Stretching zero-point energy of diiodoborane

Consider the 3 bonds of diiodoborane (SMILES IBI), leaving out all other motion: 1 and 2 are B–I (2.116 Å, a = 1.44 Å⁻¹); 3 is B–H (1.179 Å, a = 1.7 Å⁻¹). With Δrᵢ a bond's extension and aᵢ its Morse parameter, let xᵢ = aᵢΔrᵢ ∈ ℝ, pᵢ = −i∂/∂xᵢ and yᵢ = 1 − exp(−xᵢ). Wilson's kinetic matrix and B3LYP/def2-TZVPP force constants, rounded and without couplings under 0.4%, give symmetric matrices g and f. In cm⁻¹, H = p·gp + y·fy, with

p·gp = 3.45(p₁² + p₂²) + 52.8p₃² − 3.5p₁p₂ − 3.6(p₁p₃ + p₂p₃),
y·fy = 28200(y₁² + y₂²) + 34800y₃² + 6200y₁y₂ + 730(y₁y₃ + y₂y₃).

Bound its lowest eigenvalue E. All claims are about this model, not about experiment.

Bounds, including any figure marked "at least", are rounded outwards (lower ones down, upper ones up); within lower bounds, ε and d·η/2 are rounded up, and the bonds' energies down, while the full N is shrunk slightly. The percentages below come from the printed numbers.

Uncoupled, each bond would be a Morse oscillator with energy √(gᵢᵢfᵢᵢ) − gᵢᵢ/4, in all 2·311.051 + 1342.322 = 1964.424. Since |2gᵢⱼpᵢpⱼ| ≤ ε(gᵢᵢpᵢ² + gⱼⱼpⱼ²) for ε = |gᵢⱼ|/√(gᵢᵢgⱼⱼ), and likewise for f, paying for the cross terms leaves the shares (0.358, 0.358, 0.732) of the gᵢᵢ and (0.878, 0.878, 0.976) of the fᵢᵢ. So E ≥ 2·174.56 + 1136.08 = 1485.2, and with one quantum in bond 1 the next level is at least 1832.48.

Completing a square with any vector field F(x) gives p·gp ≥ div F − F·g⁻¹F. Take F = N(y − η) for a matrix N with diagonal d, so that div F = Σdᵢ(1 − yᵢ), and put η = f⁻¹d/2. What remains is a quadratic form, and

E ≥ tr N − d·η/2 whenever f − Nᵀg⁻¹N ⪰ 0.

For N = diag(178.3, 178.3, 1238.4) that matrix has the pivots 15100, 14000, 7.60, and E ≥ 1595 − 11.46. The choice N = √(gf) makes the matrix vanish. Its trace is half the sum of the harmonic frequencies 444.2, 722.6, 2712.0, which before their rounding is at least 1939.349. It has d = (292.50, 292.50, 1354.36) and η = (0.00445, 0.00445, 0.0194), whose unrounded values give d·η/2 ≤ 14.415. A rounded version that passes the test exactly is N = [292.49, −68.78, −39.3; −68.78, 292.49, −39.3; −23.49, −23.49, 1354.35], which gives 1924.91.

From above, take the product of exp(−bᵢ(1 − mᵢ)xᵢ + bᵢyᵢ), with b = (90.41, 90.41, 25.67) and means ⟨y⟩ = m = (0.00476, 0.00476, 0.0194). Its energy is 974.97 (kinetic) + 975.11 (variances) + 14.65 (m·fm). Ritz's method multiplies it by polynomials in y. Each distance below is to the best opposite bound, 1924.934 or 1925.031, relative to the anharmonic correction 14.415.

method | bound | distance | time
N diagonal | ≥ 1583.54 | 2370% | 20 ms
N full (9 entries) | ≥ 1924.934 | 0.67% | 5 ms
degree 0 (1 function) | ≤ 1964.8 | 277% | 20 ms
degree 2 (10 functions) | ≤ 1928.0 | 21% | 20 ms
degree 4 (35 functions) | ≤ 1925.26 | 2.3% | 20 ms
degree 6 (84 functions) | ≤ 1925.05 | 0.80% | 20 ms
degree 8 (165 functions) | ≤ 1925.031 | 0.67% | 30 ms

Temple's inequality cannot start, since 1832.48 is 92.6 below the trial energy. So 1924.934 ≤ E ≤ 1925.031 for diiodoborane, and the uncoupled value is too high by at least 39.

Forcing some entries of N to zero, and maximizing its trace again, shows what the 2 kinds of pair with the largest |NᵢⱼNⱼᵢ| are worth; the loss is the fall in the lower bound. Couplings are relative to the geometric mean of the diagonal, and the correlation of the y's is the Ritz state's.

pairs | bonds | in g | in f | correlation | loss
(1,2) | B–I, B–I | −0.507 | 0.110 | −0.334 | 140
(1,3) (2,3) | B–I, B–H | −0.133 | 0.012 | −0.059 | 150

For other masses, recalculate the full N, and the Ritz value at degree 8 with b and m adapted to the new g. A deuteron on bond 3 makes g₃₃ = 28.65 and 1568.00 ≤ E ≤ 1568.12.

Gaps and ratios use the printed bounds unless stated. Intermediate decimals and uncertified values are each rounded from full precision. The final lower bound is that of the full N, kept to eight decimals. The rounded N that is printed proves less.